Making a bootstrap see the offset charge of a loop of three Josephson junctions

Superconducting islands 1 and 2 and the ground, 0, are joined by the junctions 1–0, 1–2 and 2–0 (area 0.5). A junction of the default area, 1, has capacitance C and Josephson energy 1, in units of e²/2C. A further capacitance C joins each of 1–0 and 2–0. H = 4(n − g)ᵀc⁻¹(n − g) + V, where c is the capacitance matrix in units of C, nⱼ = −i ∂/∂φⱼ counts Cooper pairs, with no cut-off, the offset charges are g = (0.25, 0.5), and
  V = −cos φ₁ − 0.5 cos φ₂ − cos(φ₁ − φ₂).
Bound the ground energy E₀.

Bounds, including those on the charging energy, ε and the shift, are rounded outwards (lower ones down, upper ones up). Gaps and percentages come from the printed numbers.

Here c = [3, −1; −1, 2.5], so the charging energy at g = 0 is (20n₁² + 16n₁n₂ + 24n₂²)/13. With the offsets it is (80n₁² + 64n₁n₂ + 96n₂² − 72n₁ − 112n₂ + 37)/52. With uⱼ = exp(iφⱼ), n − g has the same commutators as n, so squares alone can't prove more than the ground energy at g = 0. But charges are integers, which makes each of these products P nonnegative:
  n₁(n₁ − 1), n₂(n₂ − 1), (n₁ + n₂)(n₁ + n₂ − 1), (n₁ − n₂)(n₁ − n₂ + 1)

Subtracting
  0.7n₂(n₂ − 1)
leaves the charging energy (400n₁² + 320n₁n₂ + 298n₂² − 360n₁ − 378n₂ + 185)/260, which is at least 0.175 for all real n. Its offset can only raise the energy, so E₀ ≥ 0.175 + min ε, where ε is the local energy of any exp F under (200n₁² + 160n₁n₂ + 149n₂²)/130 + V. Take
  F = 0.39 cos φ₁ + 0.37 cos φ₂ + 0.41 cos(φ₁ − φ₂)
  ∂₁F = −0.39 sin φ₁ − 0.41 sin(φ₁ − φ₂)
  ∂₂F = −0.37 sin φ₂ + 0.41 sin(φ₁ − φ₂)
  ε = (−825890 − 1249346 cos φ₁ − 581160 cos φ₂ + 304200 cos 2φ₁ + 230880 cos(φ₁ + φ₂) − 1281080 cos(φ₁ − φ₂) + 203981 cos 2φ₂ + 383760 cos(2φ₁ − φ₂) + 209346 cos(φ₁ − 2φ₂) + 317709 cos(2φ₁ − 2φ₂))/2600000
A sum of squares proves ε ≥ −1.08, so E₀ ≥ −0.905. On the charge states (−1, 1), (0, 0), (0, 1), (1, 0), (1, 1),
  H = [109/52, −0.5, −0.5, 0, 0; −0.5, 37/52, −0.25, −0.5, 0; −0.5, −0.25, 21/52, −0.5, −0.5; 0, −0.5, −0.5, 45/52, −0.25; 0, 0, −0.5, −0.25, 93/52],
and the vector (0.33, 0.67, 1, 0.7, 0.3) gives E₀ ≤ −0.43.

Level L imposes ⟨O†O⟩ ≥ 0 on products of up to L of V's exponentials, or up to L − 1 and one charge, and ⟨O†PO⟩ ≥ 0 on products of up to L − 1. The duals are checked exactly. The gap is the distance to the best upper bound, relative to the shift E₀(g) − E₀(0) ≈ 0.0994.

L | free moments | lower bound without P | with P | gap | seconds
1 | 20 | −0.953 | −0.910 | 3.1 | 0.03
2 | 98 | −0.72273 | −0.62588 | 0.29 | 0.4
3 | 248 | −0.6988 | −0.6005 | 0.032 | 8

A trial state with all |nⱼ| ≤ 15 gives E₀ ≤ −0.5973. At g = 0, the last bound without P and a similar trial state put E₀(0) in [−0.6988, −0.6968], so the shift lies in [0.0963, 0.1015]. At level 2 the heaviest term with P is about 0.96 O†PO, with P = n₂(n₂ − 1) and O ≈ 1 − 0.1u₁ − 0.1u₂ − 0.1u₂⁻¹ − 0.1u₁u₂⁻¹ − 0.1u₁⁻¹u₂, rounded to tenths and without any smaller terms.

kept at level 2 (selected cases) | lower bound | part of the full gain
no P | −0.72273 | 0%
only ⟨P⟩ ≥ 0 | −0.70495 | 18.4%
only single islands' P | −0.63182 | 93.9%
only P = n₁(n₁ − 1) | −0.70836 | 14.8%
only P = n₂(n₂ − 1) | −0.63578 | 89.8%
only P = (n₁ + n₂)(n₁ + n₂ − 1) | −0.70688 | 16.4%
everything | −0.62588 | 100%

The last optimum without P has ⟨n⟩ = g, and its least ⟨P⟩ is ⟨n₂(n₂ − 1)⟩ = −0.075, which no integer charge allows.

As the first offset varies:

g₁ | E₀, from level 2 and a trial state
0 | [−0.620, −0.597]
0.1 | [−0.622, −0.597]
0.2 | [−0.626, −0.597]
0.3 | [−0.626, −0.597]
0.4 | [−0.622, −0.597]